Effective mass along ∇x from the ground state's density, in a hexagonal lattice with plane group p31m

In the infinite continuum, H = −∇² + (∇²√ρ)/√ρ has ground state √ρ, where

ρ = 1 − 0.2 C₁ − 0.15 C₂
C₁ = cos 2x + cos 2y + cos(2x − 2y)
C₂ = sin(3x − 2y) + sin(3x − y) − sin(2x − 3y) − sin(2x + y) − sin(x − 3y) − sin(x + 2y)

The coordinates are the phases of the reciprocal basis vectors, in which ∇² = ∂x² + ∂x∂y + ∂y². For small k along ∇x the lowest band is φ|k|². Bound φ = m/m*, which is also a mean-field condensate's superfluid fraction at this density.

Bounds are rounded outwards (lower ones down, upper ones up). Percentages come from the printed numbers.

For periodic u, the state √ρ exp(iκ(x + u)) has energy κ²J, where J = ⟨ρ|∇(x + u)|²⟩ is a mean over the cell. The best u is exact to order κ², so φ = min J. Subdividing the cell proves 0.14 ≤ ρ ≤ 1.84, so φ ≥ 0.14. By Cauchy–Schwarz, any conserved current also gives a lower bound. A uniform one gives φ ≥ 1/⟨1/ρ⟩ ≥ 0.80. At fixed x, ρ averages to 1 − 0.2 cos 2x, so the best u(x) gives the harmonic mean of that, φ ≤ 0.980.

Any u has a residual r = ∇·ρ∇(x + u), and correcting it would lower J by exactly ⟨r (−∇·ρ∇)⁻¹ r⟩. Replacing ρ there by its extremes puts the minimum between J − R/0.14 and J − R/1.84, where R = ⟨r (−∇²)⁻¹ r⟩. These 33 waves are needed, with −∇²f = tf:

wave | t | mean square
f₁ = sin 2x | 4 | 1/2
f₂ = sin 2y + sin(2x − 2y) | 4 | 1
f₃ = cos(3x − y) − cos(2x + y) | 7 | 1
f₄ = cos(3x − 2y) − cos(x + 2y) | 7 | 1
f₅ = cos(2x − 3y) − cos(x − 3y) | 7 | 1
f₆ = cos y − cos(x − y) | 1 | 1
f₇ = sin y + sin(x − y) | 1 | 1
f₈ = cos(2x − y) − cos(x + y) | 3 | 1
f₉ = sin(2x − y) + sin(x + y) | 3 | 1
f₁₀ = sin(3x − y) + sin(2x + y) | 7 | 1
f₁₁ = sin(3x − 2y) + sin(x + 2y) | 7 | 1
f₁₂ = sin(2x − 3y) − sin(x − 3y) | 7 | 1
f₁₃ = cos 3y − cos(3x − 3y) | 9 | 1
f₁₄ = sin(4x − 2y) + sin(2x + 2y) | 12 | 1
f₁₅ = cos(4x − y) − cos(3x + y) | 13 | 1
f₁₆ = cos(4x − 3y) − cos(x + 3y) | 13 | 1
f₁₇ = cos(3x − 4y) − cos(x − 4y) | 13 | 1
f₁₈ = sin 4x | 16 | 1/2
f₁₉ = sin 4y + sin(4x − 4y) | 16 | 1
f₂₀ = cos(5x − 2y) − cos(3x + 2y) | 19 | 1
f₂₁ = cos(5x − 3y) − cos(2x + 3y) | 19 | 1
f₂₂ = cos(3x − 5y) − cos(2x − 5y) | 19 | 1
f₂₃ = cos(5x − y) − cos(4x + y) | 21 | 1
f₂₄ = sin(5x − y) + sin(4x + y) | 21 | 1
f₂₅ = cos(5x − 4y) − cos(x + 4y) | 21 | 1
f₂₆ = sin(5x − 4y) + sin(x + 4y) | 21 | 1
f₂₇ = cos(4x − 5y) − cos(x − 5y) | 21 | 1
f₂₈ = sin(4x − 5y) − sin(x − 5y) | 21 | 1
f₂₉ = sin 5x | 25 | 1/2
f₃₀ = sin 5y + sin(5x − 5y) | 25 | 1
f₃₁ = sin(6x − 3y) + sin(3x + 3y) | 27 | 1
f₃₂ = sin(6x − 2y) + sin(4x + 2y) | 28 | 1
f₃₃ = sin(6x − 4y) + sin(2x + 4y) | 28 | 1

∇x·∇C₁ = −2 f₁ − f₂ and ∇x·∇C₂ = 2.5 f₃ + 2 f₄ − 0.5 f₅. So u = 0 has r = 0.4 f₁ + 0.2 f₂ − 0.375 f₃ − 0.3 f₄ + 0.075 f₅ and R = 0.4²×(1/2)/4 + 0.2²×1/4 + 0.375²×1/7 + 0.3²×1/7 + 0.075²×1/7 ≈ 0.06375, giving 0.544 ≤ φ ≤ 0.966, which gains nothing from below. Next vary u in f₁, f₂, f₃ and f₄.

−∇·(C₁∇f₁) = f₂ + 3 f₁₄ + 4 f₁₈
−∇·(C₂∇f₁) = (1/2) f₆ − (3/2) f₁₃ + (5/2) f₁₆ − 4 f₂₀ − (9/2) f₂₃
−∇·(C₁∇f₂) = 2 f₁ − f₂ + 3 f₁₄ + 4 f₁₉
−∇·(C₂∇f₂) = (1/2) f₆ − (3/2) f₁₃ + (5/2) f₁₅ + (5/2) f₁₇ − 4 f₂₁ + 4 f₂₂ − (9/2) f₂₅ + (9/2) f₂₇
−∇·(C₁∇f₃) = −f₆ − (3/2) f₈ − 3 f₁₃ − 4 f₁₅ + (11/2) f₂₁ + 6 f₂₃
−∇·(C₂∇f₃) = −(1/4) f₇ + (7/4) f₁₁ + (7/4) f₁₂ + 3 f₁₄ − 4 f₁₉ − (21/4) f₂₄ − (21/4) f₂₆ − (25/2) f₂₉ + (27/4) f₃₁ + 7 f₃₂
−∇·(C₁∇f₄) = 4 f₁₇ + (11/2) f₂₀ + 6 f₂₅
−∇·(C₂∇f₄) = (1/4) f₇ + (3/4) f₉ + (7/4) f₁₀ − (7/4) f₁₂ − 8 f₁₈ − (21/4) f₂₄ − (21/4) f₂₈ − (25/4) f₃₀ + (27/4) f₃₁ + 7 f₃₃

With coefficients c₁, c₂, c₃ and c₄, J = 1 − 0.4 c₁ − 0.4 c₂ + 0.75 c₃ + 0.6 c₄ + 2 c₁² − 0.4 c₁c₂ + 4.2 c₂² + 7 c₃² + 7 c₄². Near its minimum, u = 0.11 f₁ + 0.05 f₂ − 0.05 f₃ − 0.04 f₄ has J ≈ 0.9357 and
r = −0.02 f₁ + 0.012 f₂ − 0.025 f₃ − 0.02 f₄ + 0.075 f₅ + 0.022 f₆ + 0.000375 f₇ + 0.015 f₈ − 0.0045 f₉ − 0.0105 f₁₀ − 0.013125 f₁₁ − 0.002625 f₁₂ − 0.006 f₁₃ + 0.0735 f₁₄ + 0.05875 f₁₅ + 0.04125 f₁₆ − 0.01325 f₁₇ + 0.136 f₁₈ + 0.07 f₁₉ − 0.11 f₂₀ − 0.085 f₂₁ + 0.03 f₂₂ − 0.13425 f₂₃ + 0.070875 f₂₄ − 0.08175 f₂₅ + 0.039375 f₂₆ + 0.03375 f₂₇ + 0.0315 f₂₈ + 0.09375 f₂₉ + 0.0375 f₃₀ − 0.091125 f₃₁ − 0.0525 f₃₂ − 0.042 f₃₃.
Then R ≈ 0.00675 (its largest parts being 13% from f₂₃, 12% from f₅ and 9.4% from f₂₀), so 0.887 ≤ φ ≤ 0.933. The best u has the symmetry of ∇x·∇ρ, and all such waves up to a cutoff give:

symmetrized waves in u | J ≤ | φ ≥ | φ ≤ | width/(1 − φ) | time
14 with t ≤ 7 | 0.934 | 0.894 | 0.931 | 50% | 0.5 ms
34 with t ≤ 19 | 0.931 | 0.907 | 0.929 | 30% | 0.8 ms
78 with t ≤ 43 | 0.9267 | 0.9240 | 0.9265 | 3.4% | 0.8 ms
175 with t ≤ 97 | 0.92608 | 0.92586 | 0.92606 | 0.27% | 1 ms
376 with t ≤ 211 | 0.926023 | 0.926011 | 0.926022 | 0.015% | 6 ms

So 1.079887 ≤ m*/m ≤ 1.079901. Second order in ρ − 1 gives 1 − 0.06375, which is provably too high, by about 14% of 1 − φ.

Changing the modulation gives:

ρ | second order | certified φ
1 − 0.1 C₁ − 0.075 C₂ | 0.9841 | [0.9834, 0.9835]
1 + 0.1 C₁ + 0.075 C₂ | 0.9841 | [0.9838, 0.9839]
1 − 0.15 C₂ | 0.9663 | [0.9644, 0.9645]
1 − 0.2 C₁ | 0.9700 | [0.9670, 0.9671]